Three-index conditions on a few orbitals: methylphosphine (CH₃PH₂) with C–P at 3.2 Å, (8e, 8o)

The model geometry is Cs, with these bond lengths in Å: C–P 1.86; C–H1, C–H3 1.10; C–H2 1.09; P–H4, P–H5 1.42. Angles: H2–C–P 114°, H1–C–P 109°, H4–P–C 97°. Dihedrals: H2–C–P–H4 −47°, H1–C–P–H4 75°, H3–C–P–H4 −169°. From there C–P is set to 3.2 Å, the pieces moving rigidly. H is the Coulomb Hamiltonian of 8 electrons in the 8 natural orbitals of a ¹A′ CASSCF/def2-SVP solution, with 9 inner orbitals (7 a′, 2 a″) kept full. This finite model is defined by its integrals in double precision, and its lower bounds say nothing about the continuum.

Orbitals (Cs labels; main atomic weights):
1 (a′): σ(C–H2); H2 1s 43%, C 2p 43%
2 (a′): σ(P–H); P 3p 49%, H4/H5 1s 44%
3 (a″): σ(P–H); H4/H5 1s 53%, P 3p 45%
4 (a′): σ(C–P); P 3p 51%, C 2p 43%
5 (a′): σ*(C–P); P 3p 49%, C 2p 43%
6 (a′): σ*(P–H); H4/H5 1s 51%, P 3p 32%
7 (a″): σ*(P–H); P 3p 51%, H4/H5 1s 46%
8 (a′): σ*(C–H2); H2 1s 53%, C 2p 31%

The determinant Φ with occupations |22220000⟩ lies at −381.2097 hartree. E is H's lowest singlet eigenvalue, in millihartree (mEh) from there, and −E will be called the correlation energy. On which orbitals must T1 and T2′ be imposed to mend the DQG lower bound?

Energy bounds are rounded outwards (lower ones down, upper ones up). The gaps and percentages that follow come from the printed numbers.

⟨H⟩ is linear in the one- and two-electron density matrices (the moments), so its minimum under conditions that every state obeys is a lower bound, here certified in interval arithmetic. The minimizing moments are called the optimum. With annihilators a, occupations n = a†a and their total N, ⟨B†B⟩ ≥ 0 for any linear combination B of monomials aa (D), a†a† (Q) or a†a (G). For aaa (T1) or a†aa (T2), the three-electron terms cancel in ⟨B†B + BB†⟩ ≥ 0. T2′ is ⟨B†B + CC†⟩ ≥ 0, where C is of type a†aa and B adds single annihilators to it. The moments are spin-invariant, and obey the sum rules ⟨X(N − 8)⟩ = ⟨XS_z⟩ = 0 for X = 1 or a†a.

Full CI (924 ¹A′ functions) gives a state Ψ with the leading weights |22220000⟩ 0.761, |22202000⟩ 0.204, |21120110⟩ 0.0074, |02220002⟩ 0.0062, |22020020⟩ 0.0037, |20220200⟩ 0.0026 and occupations 1.981, 1.979, 1.974, 1.575, 0.426, 0.023, 0.023, 0.019. Ψ proves E ≤ −130.5890 and is numerically exact, so a lower bound's gap to that is its own slack. DQG gives E ≥ −135.20 in 0.6 s, a gap of 4.611 mEh, or 3.5% of the correlation energy.

Restricted to k orbitals, T1 and T2′ are matrices with one row for each operator, or k(2k² − k + 1) spin-adapted rows. The DQG optimum, with (uncertified) occupations 1.979, 1.975, 1.974, 1.579, 0.422, 0.025, 0.026, 0.020, violates them by over 10⁻⁵ on 16 of the 28 pairs, 56 of the 56 triples and 70 of the 70 quadruples of orbitals. An eigenvalue is the least value of a condition's mean square over B with coefficients of norm 1. Each line below adds the conditions on one of the most violated sets to DQG, or on all sets of a size at once, as separate matrices.
orbitals | rows | lowest eigenvalue | E ≥ | DQG gap closed
{3,4} | 14 | −0.0024 | −135.18 | 0.4%
{6,8} | 14 | −0.0016 | −135.19 | 0.2%
{3,4,5} | 48 | −0.0028 | −135.14 | 1.3%
{2,3,4} | 48 | −0.0025 | −135.11 | 2.0%
{1,3,4} | 48 | −0.0025 | −135.17 | 0.7%
{3,4,5,7} | 116 | −0.0087 | −134.86 | 7.4%
{2,4,5,6} | 116 | −0.0069 | −134.71 | 11%
{1,4,5,8} | 116 | −0.0066 | −134.25 | 21%
{2,3,6,7} | 116 | −0.0042 | −134.15 | 23%
all pairs | 392 | – | −135.14 | 1.3%
all triples | 2688 | – | −134.58 | 13%
all quadruples | 8120 | – | −132.179 | 66%

Now grow the best of those quadruples, 2, 3 [σ(P–H)] and 6, 7 [σ*(P–H)], by adding each time the orbital that exposes the lowest eigenvalue. The DQG optimum violates T1 on the set. Take B₁ = a₆↑a₃↓a₃↑ and B₂ = a₆↑a₂↓a₂↑ (braces are anticommutators).
rounded mean of | Ψ | DQG
{B₁†, B₁} = n₃↑n₃↓n₆↑ + (1−n₃↑)(1−n₃↓)(1−n₆↑) = 1 − n₃↑ − n₃↓ − n₆↑ + n₃↑n₃↓ + n₃↑n₆↑ + n₃↓n₆↑ | 0.0089 | 0.0103
{B₂†, B₂} = n₂↑n₂↓n₆↑ + (1−n₂↑)(1−n₂↓)(1−n₆↑) | 0.0040 | 0.0037
{B₁†, B₂} = [n₆↑ + (1−n₆↑)]a†₃↑a†₃↓a₂↓a₂↑ = a†₃↑a†₃↓a₂↓a₂↑ | 0.0055 | 0.0080
In the last column the cross term's size exceeds the Cauchy–Schwarz limit √(0.0103×0.0037) = 0.0062. For B = B₁ − B₂, ⟨B†B + BB†⟩ = 0.0103 + 0.0037 − 2×0.0080 = −0.0020, against 0.0019 in Ψ.
The DQG optimum violates T2′ on the set. Take B₁ = a†₂↓a₆↑a₃↑ and B₂ = a†₃↓a₇↑a₃↑.
rounded mean of | Ψ | DQG
{B₁†, B₁} = (1−n₂↓)n₃↑n₆↑ + n₂↓(1−n₃↑)(1−n₆↑) = n₂↓ − n₂↓n₃↑ − n₂↓n₆↑ + n₃↑n₆↑ | 0.0092 | 0.0106
{B₂†, B₂} = n₃↑(1−n₃↓)n₇↑ + (1−n₃↑)n₃↓(1−n₇↑) | 0.0054 | 0.0019
{B₁†, B₂} = −[n₃↑ + (1−n₃↑)]a†₃↓a†₆↑a₇↑a₂↓ = −a†₃↓a†₆↑a₇↑a₂↓ | −0.0066 | −0.0070
In the last column the cross term's size exceeds the Cauchy–Schwarz limit √(0.0106×0.0019) = 0.0045. For B = B₁ + 2B₂, ⟨B†B + BB†⟩ = 0.0106 + 4×0.0019 − 4×0.0070 = −0.0098, against 0.0044 in Ψ. With 116 rows on {2,3,6,7} (0.9 s), E ≥ −134.15: 23% of the DQG gap is closed.

Adding orbital 1, 4, 5 or 8 would expose an eigenvalue of −0.0034, −0.0020, −0.0018 or −0.0015, so 1 [σ(C–H2)] is next. The previous optimum violates T1 on the enlarged set. Take B₁ = a₇↑a₆↑a₁↓ and B₂ = a₇↑a₆↑a₂↓.
rounded mean of | Ψ | optimum
{B₁†, B₁} = n₁↓n₆↑n₇↑ + (1−n₁↓)(1−n₆↑)(1−n₇↑) = 1 − n₁↓ − n₆↑ − n₇↑ + n₁↓n₆↑ + n₁↓n₇↑ + n₆↑n₇↑ | 0.0094 | 0.0057
{B₂†, B₂} = n₂↓n₆↑n₇↑ + (1−n₂↓)(1−n₆↑)(1−n₇↑) | 0.0004 | 0.0001
{B₁†, B₂} = [n₆↑n₇↑ − (1−n₆↑)(1−n₇↑)]a†₁↓a₂↓ = −(1 − n₆↑ − n₇↑)a†₁↓a₂↓ | 0.0008 | 0.0017
In the last column the cross term's size exceeds the Cauchy–Schwarz limit √(0.0057×0.0001) = 0.0008. For B = B₁ − 3B₂, ⟨B†B + BB†⟩ = 0.0057 + 9×0.0001 − 6×0.0017 = −0.0036, against 0.0082 in Ψ.
The previous optimum violates T2′ on the enlarged set. Take B₁ = a†₁↓a₃↑a₂↑ and B₂ = a†₁↓a₃↑a₁↑.
rounded mean of | Ψ | optimum
{B₁†, B₁} = (1−n₁↓)n₂↑n₃↑ + n₁↓(1−n₂↑)(1−n₃↑) = n₁↓ − n₁↓n₂↑ − n₁↓n₃↑ + n₂↑n₃↑ | 0.0093 | 0.0054
{B₂†, B₂} = n₁↑(1−n₁↓)n₃↑ + (1−n₁↑)n₁↓(1−n₃↑) | 0.0009 | −0.0002
{B₁†, B₂} = [(1−n₁↓)n₃↑ − n₁↓(1−n₃↑)]a†₂↑a₁↑ = −(n₁↓ − n₃↑)a†₂↑a₁↑ | −0.0008 | −0.0019
The last column's −0.0002 for B₂ is already impossible, and the cross term makes it worse. For B = B₁ + 2B₂, ⟨B†B + BB†⟩ = 0.0054 − 4×0.0002 − 4×0.0019 = −0.0030, against 0.0097 in Ψ. With 230 rows on {1,2,3,6,7} (1.1 s), E ≥ −133.97: 27% of the DQG gap is closed.

Adding orbital 4, 5 or 8 would expose an eigenvalue of −0.0019, −0.0021 or −0.0014, so 5 [σ*(C–P)] is next. The previous optimum violates T1 on the enlarged set. Take B₁ = a₇↑a₅↑a₃↑, B₂ = a₆↑a₅↑a₂↑ and B₃ = a₇↑a₆↑a₃↑.
rounded mean of | Ψ | optimum
{B₁†, B₁} = n₃↑n₅↑n₇↑ + (1−n₃↑)(1−n₅↑)(1−n₇↑) = 1 − n₃↑ − n₅↑ − n₇↑ + n₃↑n₅↑ + n₃↑n₇↑ + n₅↑n₇↑ | 0.00475 | 0.00563
{B₂†, B₂} = n₂↑n₅↑n₆↑ + (1−n₂↑)(1−n₅↑)(1−n₆↑) | 0.00401 | 0.00415
{B₃†, B₃} = n₃↑n₆↑n₇↑ + (1−n₃↑)(1−n₆↑)(1−n₇↑) | 0.00033 | 0.00008
{B₁†, B₂} = [n₅↑ + (1−n₅↑)]a†₃↑a†₇↑a₆↑a₂↑ = a†₃↑a†₇↑a₆↑a₂↑ | 0.00426 | 0.00442
{B₁†, B₃} = [n₃↑n₇↑ − (1−n₃↑)(1−n₇↑)]a†₅↑a₆↑ = −(1 − n₃↑ − n₇↑)a†₅↑a₆↑ | −0.00014 | 0.00024
{B₂†, B₃} = −[n₆↑ + (1−n₆↑)]a†₂↑a†₅↑a₇↑a₃↑ = −a†₂↑a†₅↑a₇↑a₃↑ | −0.00012 | −0.00053
For B = B₁ − B₂ − 2B₃, the last column gives ⟨B†B + BB†⟩ = 0.00563 + 0.00415 + 4×0.00008 − 2×0.00442 − 4×0.00024 − 4×0.00053 = −0.00182, against 0.00164 in Ψ.
The previous optimum violates T2′ on the enlarged set. Take B₁ = a†₅↓a₆↑a₂↑ and B₂ = a†₅↓a₇↑a₃↑.
rounded mean of | Ψ | optimum
{B₁†, B₁} = n₂↑(1−n₅↓)n₆↑ + (1−n₂↑)n₅↓(1−n₆↑) = n₅↓ − n₂↑n₅↓ + n₂↑n₆↑ − n₅↓n₆↑ | 0.00484 | 0.00524
{B₂†, B₂} = n₃↑(1−n₅↓)n₇↑ + (1−n₃↑)n₅↓(1−n₇↑) | 0.00398 | 0.00304
{B₁†, B₂} = [(1−n₅↓) + n₅↓]a†₂↑a†₆↑a₇↑a₃↑ = a†₂↑a†₆↑a₇↑a₃↑ | 0.00426 | 0.00442
In the last column the cross term's size exceeds the Cauchy–Schwarz limit √(0.00524×0.00304) = 0.00399. For B = B₁ − B₂, ⟨B†B + BB†⟩ = 0.00524 + 0.00304 − 2×0.00442 = −0.00056, against 0.00030 in Ψ. With 402 rows on {1,2,3,5,6,7} (1.6 s), E ≥ −133.63: 34% of the DQG gap is closed.

Adding orbital 4 or 8 would expose an eigenvalue of −0.0086 or −0.0024, so 4 [σ(C–P)] is next. With 644 rows on {1,2,3,4,5,6,7} (3.4 s), E ≥ −132.001: 69% of the DQG gap is closed.

Orbital 8 [σ*(C–H2)] comes last. With 968 rows on {1,2,3,4,5,6,7,8} (9.2 s), E ≥ −130.6213: 99.3% of the DQG gap is closed, and 0.0323 mEh (0.025% of the correlation energy) is left.

So 7 of the 8 orbitals, with 67% of the rows, bring 70% of what all 8 gain.